Closing an energy window from both sides: 9 electrons in 8 orbitals of Si₃⁻ as a straight chain with spacing 2.95 Å

Si₃⁻, as a straight chain with spacing 2.95 Å. It lies along z. We keep 9 electrons in 8 atom-centred combinations of ROHF/def2-SVP orbitals of the doublet, and freeze the other 34. They are 1 = s(Si1), 2 = s(Si3), 3 = px(Si1), 4 = px(Si2), 5 = px(Si3), 6 = py(Si1), 7 = py(Si2), 8 = py(Si3).

H = Σ h_pq E_pq + ½ Σ (pq|rs)(E_pq E_rs − δ_qr E_ps), where E_pq = a_p†a_q + b_p†b_q, and a and b annihilate up and down electrons. Our bounds are for this finite model, defined by these rounded integrals, with h_pq = h_qp, (pq|rs) = (qp|rs) = (rs|pq) and all others zero. All energies are in millihartree.
h11 = −1854, h22 = −1854, h33 = −1534, h44 = −1462, h55 = −1534, h66 = −1559, h77 = −1456, h88 = −1559, h12 = −16, h34 = −13, h45 = −13, h67 = −10, h68 = 9, h78 = −10
(11|11) = 412, (11|22) = 84, (11|33) = 354, (11|44) = 156, (11|55) = 86, (11|66) = 366, (11|77) = 156, (11|88) = 86, (22|22) = 412, (22|33) = 86, (22|44) = 156, (22|55) = 354, (22|66) = 86, (22|77) = 156, (22|88) = 366, (33|33) = 349, (33|44) = 165, (33|55) = 88, (33|66) = 318, (33|77) = 162, (33|88) = 88, (44|44) = 369, (44|55) = 165, (44|66) = 163, (44|77) = 319, (44|88) = 163, (55|55) = 349, (55|66) = 88, (55|77) = 162, (55|88) = 318, (66|66) = 369, (66|77) = 165, (66|88) = 88, (77|77) = 350, (77|88) = 165, (88|88) = 369
(12|12) = 1, (13|13) = 74, (16|16) = 78, (17|17) = 1, (25|25) = 74, (27|27) = 1, (28|28) = 78, (34|34) = 2, (36|36) = 20, (45|45) = 2, (47|47) = 20, (58|58) = 20, (67|67) = 2, (78|78) = 2
(11|12) = −1, (11|34) = −4, (11|35) = 1, (11|45) = −2, (11|67) = −8, (11|68) = −2, (11|78) = −1, (22|12) = −1, (22|34) = −2, (22|35) = 1, (22|45) = −4, (22|67) = −1, (22|68) = −2, (22|78) = −8, (33|12) = 1, (33|34) = −2, (33|35) = 1, (33|45) = −3, (33|67) = −4, (33|68) = −1, (33|78) = −1, (44|12) = 4, (44|34) = −5, (44|45) = −5, (44|67) = −3, (44|68) = 1, (44|78) = −3, (55|12) = 1, (55|34) = −3, (55|35) = 1, (55|45) = −2, (55|67) = −1, (55|68) = −1, (55|78) = −4, (66|12) = 1, (66|34) = −2, (66|35) = 1, (66|45) = −3, (66|67) = −5, (66|68) = −1, (66|78) = −1, (77|12) = 4, (77|34) = −3, (77|45) = −3, (77|67) = −3, (77|68) = 1, (77|78) = −3, (88|12) = 1, (88|34) = −3, (88|35) = 1, (88|45) = −2, (88|67) = −1, (88|68) = −1, (88|78) = −5
(13|14) = −3, (13|23) = 1, (13|25) = 1, (15|25) = 1, (16|17) = −4, (16|18) = −1, (16|26) = 1, (16|28) = 1, (18|28) = 1, (24|25) = −3, (26|28) = −1, (27|28) = −4, (34|67) = 1, (36|47) = 1, (45|78) = 1, (47|58) = 1

We want a narrow window on the energy E of the lowest doublet. Is the lower bound or the trial state more at fault? The variational 2-RDM (two-electron reduced density matrix) lower bound, or bootstrap, is a semidefinite program. Its unknowns are the one- and two-body moments (expectation values), and it minimizes ⟨H⟩ under conditions that the true state meets. The moments that it finds, the minimizer, need not be those of any state. They can be taken real, and averaged over spin rotations and the changes of orbitals' signs that leave H unchanged. For an open shell, averaging over rotations makes the program smaller but the bound weaker. We start with the sum rules ⟨N⟩ = 9, ⟨E_pq N⟩ = 9⟨E_pq⟩ and ⟨S²⟩ = ¾, and with ⟨O†O⟩ ≥ 0 for every O that removes two electrons (the P condition), adds two (Q) or moves one (G). At each step we try further conditions, going on to larger ones, up to a limit, if none gains much. We shortlist them by their results, and from that list keep the cheapest that gains at least nine tenths as much as the best. We then try some larger trial states, and take the smallest that would gain more than that condition did. As if full CI were out of reach, we allow at most 1999 coefficients.

For orbital 1, say, α1 = a1†a1, β1 = b1†b1, α1′ = 1 − α1, n1 = E11, m1 = 2 − n1, q1 = n1 − 1, S1 is its spin, and z1 and s1 project on zero and single occupation. A configuration lists the number of electrons in each orbital. The upper bound comes from a cheap configuration-interaction (CI) trial state, here CI in the configurations 22111101, 22111110, 22111011, 22120101, 22021101, 22201101, 22102101, 22210101 and 22012101, at −8458.321. Its main configurations, with their weights rounded down, are 22111101 74.6%, 22111110 6.7%, 22111011 6.7%, 22120101 5.0%, 22021101 5.0%, 22201101 0.77%. We start from the minimizer's likeliest configuration, and add others, now and later, in order of their gains in perturbation theory. Numbers are computed in floating point unless they are called proved. Proved bounds are rounded outwards. Unproved energies and gains can be off by 1 in their last digit, as we round them so that they add up. Working uses the printed numbers, an expectation value given without working uses the unrounded moments, and a 0 may be a small number rounded.

Step 1. P, Q and G give −8520.988, which leaves a gap of 62.667. We show a few of the moments, rounded, in units of 10⁻⁴. We mostly pick ones that differ a lot from the trial state's, or that a test below depends on.
moment | meaning | trial state | minimizer
q3 | excess electrons in px(Si1) | −430 | −1400
q5 | excess electrons in px(Si3) | −430 | −1400
q7 | excess electrons in py(Si2) | −8656 | −1826
q3q6 | excess electrons in px(Si1) times excess electrons in py(Si1) | 0 | −726
q5q8 | excess electrons in px(Si3) times excess electrons in py(Si3) | 0 | −726
S6·S8 | spin correlation of py(Si1) and py(Si3) | −4128 | −333
E76 | an electron from py(Si1) to py(Si2) | 2212 | 4803
Against the trial state, the minimizer changes the terms of H that move no electrons by +11.20. Among the others, it saves most on moving an electron from py(Si1) to py(Si2) (−18.20), then an electron from py(Si2) to py(Si3) (−18.20), then an electron from px(Si1) to px(Si2) (−9.87).

Erdahl's T1 condition is ⟨O†O + OO†⟩ ≥ 0 for any sum O of products of three annihilators. The three-body terms cancel. T2 is like T1, but for products of a creator followed by two annihilators. The negative eigenvalues of the whole T1 matrix, over spin orbitals, add up to −18508 in those units, with most weight on products of the orbitals 678 (11%), 378 (3%), 567 (3%) and 468 (3%). Those of T2 add up to −73497, led by 7†67 (2%), 7†78 (2%), 6†78 (2%) and 8†67 (2%).

To find the numbered tests, we scan thousands of simple inequalities at the minimizer, and pick a few that it breaks, favouring short ones with a large estimated gain.

(1) X = m2 − q5 − q8, or 4 less the electrons in s(Si3), px(Si3) and py(Si3), takes integer values, so X² ≥ X.
⟨X⟩ = ⟨m2 − q5 − q8⟩ = 206 − (−1400) − (−1598) = 3204
⟨X²⟩ = ⟨2 + m2 + 2 z2 − s5 − s8 − 2 m2q5 − 2 m2q8 + 2 q5q8⟩ = 20000 + 206 + 2(103) − 8144 − 7954 − 2(141) − 2(187) + 2(−726) = 2206
⟨½X(X − 1)⟩ = ½(2206) − ½(3204) = −499, which is impossible. The trial state gives 88. Mixing in 499/587 ≈ 85% of the trial state would repair it, so alone it can close at most that much of the gap.

(2) X = α3 + β3 + α6 + β6 − β1′ − 1 takes integer values, so X(X − 1) ≥ 0.
⟨½X(X − 1)⟩ = ⟨1 + 2 β1′ − α3 − β3 − α6 − β6 − β1′α3 − β1′β3 − β1′α6 − β1′β6 + α3β3 + α3α6 + β3α6 + α3β6 + β3β6 + α6β6⟩ = 10000 + 2(103) − 4300 − 4300 − 4201 − 4201 − 92 − 82 − 100 − 97 + 228 + 2012 + 1127 + 1127 + 2012 + 224 = −437, which is impossible. The trial state gives 88. So alone it can close at most 437/525 ≈ 83% of the gap.

Braces limit O to some orbitals. Three sets in braces give the orbitals for each of O's three factors. We can ask that a few orbitals have a positive reduced density matrix, with only the electron numbers and spins that the other orbitals can complete. Its higher moments are new unknowns, shared with any other condition on those orbitals.
A condition's cost is its number of Lagrange multipliers: one for an equation or inequality, and r(r + 1)/2 for each spin block with r rows, which makes 6304 for P, Q and G. Its least eigenvalue is that of its matrix at the current minimizer, in the moments' units, with a row for each distinct product of operators. Its gain is the rise in the bound when we add it and solve again. A density matrix has a row for each allowed state. Higher moments are chosen to make the least eigenvalue as large as possible, even where kept conditions share them.
To search for good orbitals for a type of condition, we estimate the gains of many choices, solve with up to three of the most promising, and list the best. Other candidates may just take the orbitals of a numbered test. In all we solve with 11 conditions, and list 8.
condition | cost | least eigenvalue | gain
(1) alone | 1 | – | 3.435
(2) alone | 1 | – | 2.480
density matrix of {3,4,5} | 105 | −36 | 2.440
density matrix of {1,3,6} | 105 | −14 | 3.764
density matrix of {2,5,8} | 105 | −14 | 3.764
T1 on {2,6,7,8} | 220 | −495 | 1.543
density matrices of {2,5,8}, {3,4,5} and {6,7,8} | 315 | −36 | 7.706
T1 on {4,6,8}{4,7,8}{2,4,6,7} | 650 | −511 | 1.623
We keep the density matrices of {2,5,8}, {3,4,5} and {6,7,8}, and the gap falls to 54.961.

We can also lower the upper bound. The trial state has 27 coefficients, one for each spin-adapted configuration, and we try some with more.
trial state | coefficients | fall in energy
the same CI with 22111020, 22102110, 22201011, 22021110, 22120011, 02111211, 20111112, 02221101 and 20122101 added | 51 | 11.504
CI with at most one singly occupied orbital | 280 | −97.075
CI with at most three singly occupied orbitals | 1400 | −19.287
CISDT (up to three electrons moved from 22111101) | 1872 | 23.538
We move to the same CI with 22111020, 22102110, 22201011, 22021110, 22120011, 02111211, 20111112, 02221101 and 20122101 added, at −8469.825, and the gap falls to 43.457.

Step 2. The unit is now 10⁻³.
moment | meaning | trial state | minimizer
q3 | excess electrons in px(Si1) | −24 | −156
q7 | excess electrons in py(Si2) | −688 | −212
q3q6 | excess electrons in px(Si1) times excess electrons in py(Si1) | −19 | −77
S6·S8 | spin correlation of py(Si1) and py(Si3) | −387 | −68
E87 | an electron from py(Si2) to py(Si3) | 333 | 530

The negative eigenvalues of T1 add up to −1442, led by 458 (4%), 578 (4%), 457 (4%) and 478 (4%). Those of T2 add up to −5610, led by 6†78 (2%), 8†67 (2%), 3†45 (1%) and 8†57 (1%).

(3) X = m1 − q3 − q6, or 4 less the electrons in s(Si1), px(Si1) and py(Si1), takes integer values, so X² ≥ X.
⟨X⟩ = ⟨m1 − q3 − q6⟩ = 22 − (−156) − (−184) = 362
⟨X²⟩ = ⟨2 + m1 + 2 z1 − s3 − s6 − 2 m1q3 − 2 m1q6 + 2 q3q6⟩ = 2000 + 22 + 2(11) − 802 − 778 − 2(14) − 2(20) + 2(−77) = 242
⟨½X(X − 1)⟩ = ½(242) − ½(362) = −60, which is impossible. The trial state gives 9.1.

(4) X = −q3 − q6, or 2 less the electrons in px(Si1) and py(Si1), takes integer values, so X² ≥ X.
⟨X⟩ = ⟨−q3 − q6⟩ = −(−156) − (−184) = 340
⟨X²⟩ = ⟨2 − s3 − s6 + 2 q3q6⟩ = 2000 − 802 − 778 + 2(−77) = 266
⟨½X(X − 1)⟩ = ½(266) − ½(340) = −37, which is impossible. The trial state gives 11.6. So alone it can close at most 37/48.6 ≈ 76% of the gap.

We solve with 11 conditions, and list 8.
condition | cost | least eigenvalue | gain
(3) alone | 1 | – | 4.777
(4) alone | 1 | – | 0.942
density matrix of {3,6} | 15 | −4.6 | 0.942
density matrix of {2,5,8} | 105 | 0 | 0.000
density matrices of {1,3,5}, {1,3,6}, {1,3,7} and {1,3,8} | 420 | −1.7 | 5.197
T1 on {4,5,6,7,8} | 875 | −44 | 1.205
T1 on {4,7}{3,4,5}{3,5,6,7,8} | 925 | −40 | 2.058
density matrix of {3,4,6,7} | 944 | −1.1 | 4.102
The last addition has cut the gain of the density matrix of {2,5,8} from 3.764 to 0.000. We keep (3) alone, and the gap falls to 38.680.

trial state | coefficients | fall in energy
the same CI with 22120110 and 22021011 added | 55 | 1.682
the same CI with 22120110, 22021011, 22111200 and 22111002 added | 59 | 3.128
multireference CISD (up to two electrons moved from 22111101 or 22111110) | 1066 | 9.900
multireference CISD (up to two electrons moved from 22111101, 22111110 or 22111011) | 1237 | 10.435
We move to multireference CISD (up to two electrons moved from 22111101 or 22111110), at −8479.725, and the gap falls to 28.780.

Step 3. The unit is now 10⁻⁴.
moment | meaning | trial state | minimizer
q4 | excess electrons in px(Si2) | −316 | −2153
z1 | s(Si1) empty | 35 | 96
S1·S3 | spin correlation of s(Si1) and px(Si1) | 0 | 20
S6·S8 | spin correlation of py(Si1) and py(Si3) | −3141 | −1167
E76 | an electron from py(Si1) to py(Si2) | 4569 | 5229
Against the trial state, the minimizer changes the terms of H that move no electrons by −4.29. Among the others, it saves most on moving an electron from py(Si1) to py(Si2) (−4.82), then an electron from py(Si2) to py(Si3) (−4.47), then an electron from px(Si1) to px(Si2) (−3.14).

The negative eigenvalues of T1 add up to −12962, led by 458 (4%), 346 (4%), 578 (3%) and 367 (3%). Those of T2 add up to −46214, led by 6†78 (2%), 8†67 (2%), 7†78 (1%) and 7†67 (1%).

(5) The spin of px(Si1) can couple to s(Si1) only while that holds one electron, and S1·S3 is −¾ in a singlet and ¼ in a triplet. So S1·S3 ≤ ¼ s1.
⟨¼ s1 − S1·S3⟩ = ¼(0) − 20 = −20, which is impossible. The trial state gives 0.

We solve with 14 conditions, and list 9.
condition | cost | least eigenvalue | gain
(5) for every choice of orbitals | 56 | – | 0.148
density matrices of {1,3,5}, {1,3,6}, {1,3,7} and {1,3,8} | 420 | −2.5 | 0.420
density matrices of {1,3,4}, {1,3,6}, {1,3,7} and {1,3,8} | 420 | −2.5 | 0.462
T2 on {3,4,5}†{6,7,8}{6,7,8} | 423 | −272 | 0.270
T1 on {3,4,6,7,8} | 875 | −363 | 0.845
density matrix of {4,6,7,8} | 944 | −3.4 | 2.441
T1 on {4,7,8}{3,4,7,8}{4,5,6,8} | 1217 | −347 | 1.404
T1 on {3,4,5,6,7,8} | 2695 | −625 | 3.374
T2 on {3,4,6,7,8}†{3,6,7}{3,6,7,8} | 3315 | −160 | 0.288
We keep T1 on {3,4,5,6,7,8}, and the gap falls to 25.406.

trial state | coefficients | fall in energy
the same CI with 20102112, 02201211 and 20111022 added | 1072 | 1.224
the same CI with 20102112, 02201211, 20111022, 20021112, 02120211, 02102220, 20122011 and 20201022 added | 1080 | 1.725
multireference CISD (up to two electrons moved from 22111101, 22111110 or 22111011) | 1237 | 0.535
CISDT (up to three electrons moved from 22111101) | 1872 | 2.134
The condition gained more, so the trial state stays.

Step 4.
moment | meaning | trial state | minimizer
q4 | excess electrons in px(Si2) | −316 | −2095
z1 | s(Si1) empty | 35 | 104
S1·S3 | spin correlation of s(Si1) and px(Si1) | 0 | 18
S6·S8 | spin correlation of py(Si1) and py(Si3) | −3141 | −1222
E76 | an electron from py(Si1) to py(Si2) | 4569 | 5150

The negative eigenvalues of T1 add up to −1401, led by 136 (11%), 258 (10%), 166 (8%) and 288 (6%). Those of T2 add up to −22883, led by 6†78 (2%), 8†67 (2%), 7†68 (2%) and 7†78 (2%).

(6) W = S1·S4 − 3 S1·S3 vanishes unless s(Si1) has an unpaired electron. If only orbital 4 has one too, W ≥ −¾, and if only 3 has, W ≥ −¾. If both have, W is −½ in the quartet and ½ ± ½√13 in the doublets. So, rounding down, W ≥ −(11/8) s1.
⟨(11/8) s1 + S1·S4 − 3 S1·S3⟩ = (11/8)(0) + (−5) − 3(18) = −59, which is impossible. The trial state gives 0.1.

Doublet or quartet limits O to that spin.
We solve with 7 conditions, and list 6.
condition | cost | least eigenvalue | gain
density matrix of {1,3,4} | 105 | −2.3 | 0.128
(6) for every choice of orbitals | 336 | – | 0.120
density matrix of {4,6,7,8} | 944 | −2.8 | 1.942
quartet T1 | 1596 | −29 | 0.025
density matrices of {3,4,6,7} and {4,6,7,8} | 1888 | −4.7 | 3.200
T1 on {3,6,7,8}{3,4,6,7,8}{1,2,3,6,7,8} | 4035 | −77 | 0.375
We keep the density matrices of {3,4,6,7} and {4,6,7,8}, and the gap falls to 22.206.

trial state | coefficients | fall in energy
the same CI with 20102112, 02201211 and 20111022 added | 1072 | 1.224
the same CI with 20102112, 02201211, 20111022, 20021112, 02120211, 02102220, 20122011 and 20201022 added | 1080 | 1.725
multireference CISD (up to two electrons moved from 22111101, 22111110 or 22111011) | 1237 | 0.535
CISDT (up to three electrons moved from 22111101) | 1872 | 2.134
The condition gained more, so the trial state stays.

Step 5.
moment | meaning | trial state | minimizer
s7 | py(Si2) singly occupied | 4341 | 6113
q7q8 | excess electrons in py(Si2) times excess electrons in py(Si3) | −389 | −827
S3·S5 | spin correlation of px(Si1) and px(Si3) | 1059 | 146
S6·S8 | spin correlation of py(Si1) and py(Si3) | −3141 | −983
E54 | an electron from px(Si2) to px(Si3) | 4559 | 5292
Against the trial state, the minimizer changes the terms of H that move no electrons by +4.12. Among the others, it saves most on moving an electron from px(Si2) to px(Si3) (−4.69), then an electron from py(Si2) to py(Si3) (−4.06), then an electron from px(Si1) to px(Si2) (−3.63).

The negative eigenvalues of T1 add up to −1064, led by 258 (13%), 136 (13%), 166 (9%) and 288 (7%). Those of T2 add up to −16013, led by 4†45 (2%), 5†34 (2%), 7†78 (2%) and 2†12 (2%).

(7) X = m1 − q6 − q7 − q8, or 5 less the electrons in s(Si1), py(Si1), py(Si2) and py(Si3), takes integer values, so X² ≥ X.
⟨X⟩ = ⟨m1 − q6 − q7 − q8⟩ = 262 − (−1746) − (−2529) − (−1715) = 6252
⟨X²⟩ = ⟨3 + m1 + 2 z1 − s6 − s7 − s8 − 2 m1q6 − 2 m1q7 − 2 m1q8 + 2 q6q7 + 2 q6q8 + 2 q7q8⟩ = 30000 + 262 + 2(131) − 7465 − 6113 − 7442 − 2(255) − 2(−36) − 2(73) + 2(−799) + 2(173) + 2(−827) = 6014
⟨½X(X − 1)⟩ = ½(6014) − ½(6252) = −119, which is impossible. The trial state gives 83. So alone it can close at most 119/202 ≈ 59% of the gap.

We solve with 9 conditions, and list 6.
condition | cost | least eigenvalue | gain
(7) alone | 1 | – | 0.058
density matrix of {4,6,7,8} | 944 | 0.02 | 0.000
density matrix of {1,3,4,6} | 944 | −1.2 | 5.035
density matrix of {1,6,7,8} | 944 | −0.97 | 0.480
T1 on {2,3,4,5,7,8} | 2695 | −65 | 0.207
T1 on {5,6,7,8}{4,5,6,7,8}{1,2,5,6,7,8} | 4035 | −66 | 0.300
We keep the density matrix of {1,3,4,6}, and the gap falls to 17.171.

trial state | coefficients | fall in energy
the same CI with 20102112, 02201211 and 20111022 added | 1072 | 1.224
the same CI with 20102112, 02201211, 20111022, 20021112, 02120211, 02102220, 20122011 and 20201022 added | 1080 | 1.725
multireference CISD (up to two electrons moved from 22111101, 22111110 or 22111011) | 1237 | 0.535
CISDT (up to three electrons moved from 22111101) | 1872 | 2.134
The condition gained more, so the trial state stays.

We stop here, at our limit of five steps.

T2′ extends T2 by letting each of its two squares add its own single annihilators, on any of the same orbitals, to O.
These five additions cost 5843. Leaving out each addition in turn would lose 3.579, 0.000, 1.677, 4.729 and 5.035. So (3) could now be dropped. For comparison, with the last trial state, P, Q and G would leave 33.749 with all of T1 at a cost of 15792, or 27.077 with all of T2′ at a cost of 164856.

For the member of the multiplet with Sz = S, which S₊ annihilates, instead of the average over rotations, P, Q and G alone would cost 18200 and leave an energy gap of 37.818.

For the conditions that we kept, the Lagrange multipliers write H as a constant plus terms with nonnegative expectation values (a sum-of-squares certificate, too long to print). Rounding them and the trial state, checking in exact arithmetic and rounding the result outwards proves −8496.897 ≤ E ≤ −8479.724.
Evaluating the certificate in the trial state shows where the remaining gap is, rounded so as to add up: 1.186 in P, 1.395 in Q, 4.822 in G, 5.027 in the density matrices of {2,5,8}, {3,4,5} and {6,7,8}, 1.631 in T1 on {3,4,5,6,7,8}, 2.150 in the density matrices of {3,4,6,7} and {4,6,7,8} and 0.960 in the density matrix of {1,3,4,6}. The other condition has under 0.001. Full CI, which is affordable here, gives −8482.391, so 2.666 of the gap is the trial state's own error.